Lehmann's bounds on four ¹A′ levels of CH₂⁶⁺ (isosceles triangle with apex angle 90°, R = 1 bohr)

Two electrons move in the continuum around fixed nuclei: C and H(2) are each a distance R from H(1), at an angle of 90°, where R = 1. In atomic units Ĥ = h₁ + h₂ + 1/r₁₂, with h = −∇²/2 − 6/r_C − 1/r_H(1) − 1/r_H(2). Energies omit the nuclear repulsion, 1/1 + 6/1 + 6/1.414 ≈ 11.243. The point group is Cs, with C at (0.28, 0, 0), H(1) at (−0.61, −0.45, 0) and H(2) at (−1.06, 0.45, 0). In the sector ¹A′ (totally symmetric), the levels are E₀ ≤ E₁ ≤ …, with each multiplet counted once. Enclose the lowest few together.

Energy bounds are rounded outwards (lower ones and ρ down, upper ones up), and certified gaps are rounded up. Heights above E₀ and their percentages come from the printed bounds.

The states of h below −1.55 are counted by the eigenvalues above 1 of its Birman–Schwinger kernel. Expanding that in 1950 Sturmians, with a bound on the rest, shows that eigenvalue number 31 is at most 0.944, so there are only 30: 20×a′ + 10×a″. Gaussian orbitals |i⟩ approximate those, and 11×a′ + 4×a″ more allow for correlation. Bounds on their residuals prove h ≥ Σ eᵢ|i⟩⟨i| − 1.55(1 − P), where P projects on all 45. These are the main ones used below, with their radius about the centre of charge, their mean inverse distance from each kind of centre (which shows where they sit) and their e:

orbital | √⟨r²⟩ | ⟨1/r_C⟩ | ⟨1/r_H(1)⟩ | ⟨1/r_H(2)⟩ | e
1a′ | 0.399 | 6.00 | 1.00 | 0.71 | −19.718
2a′ | 0.828 | 1.46 | 1.71 | 1.08 | −7.036
3a′ | 0.897 | 1.51 | 0.95 | 0.78 | −6.134
4a′ | 1.1 | 1.56 | 0.68 | 0.54 | −5.692
5a′ | 1.4 | 0.95 | 0.95 | 1.43 | −4.037
6a′ | 1.4 | 0.88 | 1.15 | 0.85 | −3.690
7a′ | 1.8 | 0.75 | 0.77 | 0.60 | −3.248

Without repulsion a configuration has its bare energy, the sum of its e. A state with an electron outside P is only known to lie above −19.718 − 1.55 = −21.268, a ceiling on every bound from these orbitals. Bazley's projection restores part of the repulsion: by Cauchy–Schwarz, 1/r₁₂ is at least the operator that is (Q r₁₂ Q)⁻¹ on a set Q of configurations and 0 elsewhere, so that replacement lowers every level.

Alone in Q, a configuration is lifted by 1/⟨r₁₂⟩, which is less than its true ⟨1/r₁₂⟩, while the others stay at their bare energies. The lowest few are:

sector | configuration | bare | ⟨r₁₂⟩ | bare + 1/⟨r₁₂⟩ | ⟨1/r₁₂⟩
¹A′ | (1a′)² | −19.718 − 19.718 = −39.436 | 0.3647 | −36.69 | 3.75
¹A′ | 1a′ 2a′ | −19.718 − 7.036 = −26.754 | 0.9257 | −25.67 | 1.45
¹A′ | 1a′ 3a′ | −19.718 − 6.134 = −25.852 | 0.8386 | −24.66 | 1.57
¹A′ | 1a′ 4a′ | −19.718 − 5.692 = −25.410 | 0.9261 | −24.33 | 1.51
¹A′ | 1a′ 5a′ | −19.718 − 4.037 = −23.755 | 1.468 | −23.07 | 0.953
¹A′ | 1a′ 6a′ | −19.718 − 3.690 = −23.408 | 1.418 | −22.70 | 0.894
¹A′ | 1a′ 7a′ | −19.718 − 3.248 = −22.966 | 1.727 | −22.39 | 0.737

That projection supplies a ρ ≤ Eₙ. Take the lowest n Ritz functions ψ of K correlated Gaussians, with upper bounds λ and residuals r = (Ĥ − λ)ψ. If their matrix of (Ĥ − x)(Ĥ − ρ) has k negative eigenvalues, then at least k levels lie between x and ρ, so Eₙ₋ₖ > x. That is Lehmann's bound. Even with half its kinetic energy, h is certified to stay above −40. So with T the electrons' kinetic energy and any s > 0, Ĥ + c ≥ (T + s)/2 for c = 80 + s/2. Dividing the product by Ĥ + c gives a weighted bound, in which (ρ + c)μ takes the place of ‖r‖² when x is near λ, for a certified μ ≥ 2⟨r|(T + s)⁻¹|r⟩. For comparison, "one by one" estimates the gap from applying that to single functions from the top down, each taking as its ρ the better of the result for the level above and Bazley's bound on it.

¹A′ has 31·32/2 (a′⊗a′) + 14·15/2 (a″⊗a″) = 601 configurations. With Q made from the lowest orbitals:

orbitals | size of Q | E₀ ≥ | E₁ ≥ | E₂ ≥ | E₃ ≥ | E₄ ≥
1 | 1 | −36.695 | −26.754 | −25.852 | −25.410 | −23.755
2 | 3 | −36.660 | −25.852 | −25.654 | −25.410 | −23.755
3 | 6 | −36.657 | −25.651 | −25.410 | −24.658 | −23.755
4 | 7 | −36.653 | −25.650 | −25.410 | −24.658 | −23.755
6 | 16 | −36.594 | −25.606 | −24.653 | −24.285 | −23.408
9 | 31 | −36.585 | −25.585 | −24.636 | −24.278 | −23.008
13 | 55 | −36.582 | −25.583 | −24.597 | −24.278 | −23.008
30 | 265 | −36.557 | −25.566 | −24.579 | −24.219 | −22.973
37 | 417 | −36.464 | −25.517 | −24.523 | −24.147 | −22.916
45 | 601 | −36.103 | −25.450 | −24.459 | −24.064 | −22.871

Take n = 4, ρ = −22.871, s = 20 and c = 90. In brackets is each Ritz value's gap to its weighted lower bound, with both rounded outwards:

K | λ₀ | λ₁ | λ₂ | λ₃ | seconds
8 | −35.147 (40.395) | −24.536 (41.055) | −23.579 (30.579) | −23.244 (18.572) | 0.5
16 | −35.728 (6.342) | −25.109 (14.451) | −24.172 (12.846) | −23.806 (11.365) | 1.2
32 | −35.807 (0.290) | −25.346 (4.011) | −24.341 (3.905) | −23.980 (2.641) | 2.7
64 | −35.827 (0.043) | −25.394 (0.539) | −24.402 (0.945) | −24.008 (0.579) | 5.7
128 | −35.8296 (0.0069) | −25.403 (0.075) | −24.412 (0.150) | −24.013 (0.113) | 15
256 | −35.83007 (0.00069) | −25.404 (0.014) | −24.414 (0.028) | −24.014 (0.020) | 52

At K = 256, the certified gaps compare with the estimates from the matrix's diagonal alone:

level | ‖r‖²/(ρ − λ) | unweighted gap | μ(ρ + c)/(ρ − λ) | weighted gap | one by one
E₀ | 14.5/12.95907 ≈ 1.1 | 2.7 | 0.000130·67.129/12.95907 ≈ 0.00067 | 0.00069 | 0.00081
E₁ | 15.4/2.533 ≈ 6.1 | 12 | 0.000490·67.129/2.533 ≈ 0.013 | 0.014 | 0.034
E₂ | 17.3/1.543 ≈ 11 | 12 | 0.000635·67.129/1.543 ≈ 0.028 | 0.028 | 0.11
E₃ | 16.4/1.143 ≈ 14 | 7.4 | 0.000332·67.129/1.143 ≈ 0.019 | 0.020 | 0.019

Unweighted, λ − ‖r‖²/(ρ − λ) is lower for the top function (about −38.01) than for the first (−36.93), and counting down from ρ gives the lowest bound to E₀.

level | leading configurations (uncertified) | best enclosure | height above E₀
E₀ | (1a′)² 99% | [−35.83076, −35.83007] | —
E₁ | 1a′ 2a′ 96% | [−25.418, −25.404] | [10.41207, 10.42676] (±0.070%)
E₂ | 1a′ 3a′ 95% | [−24.442, −24.414] | [11.38807, 11.41676] (±0.13%)
E₃ | 1a′ 4a′ 95% | [−24.034, −24.014] | [11.79607, 11.81676] (±0.088%)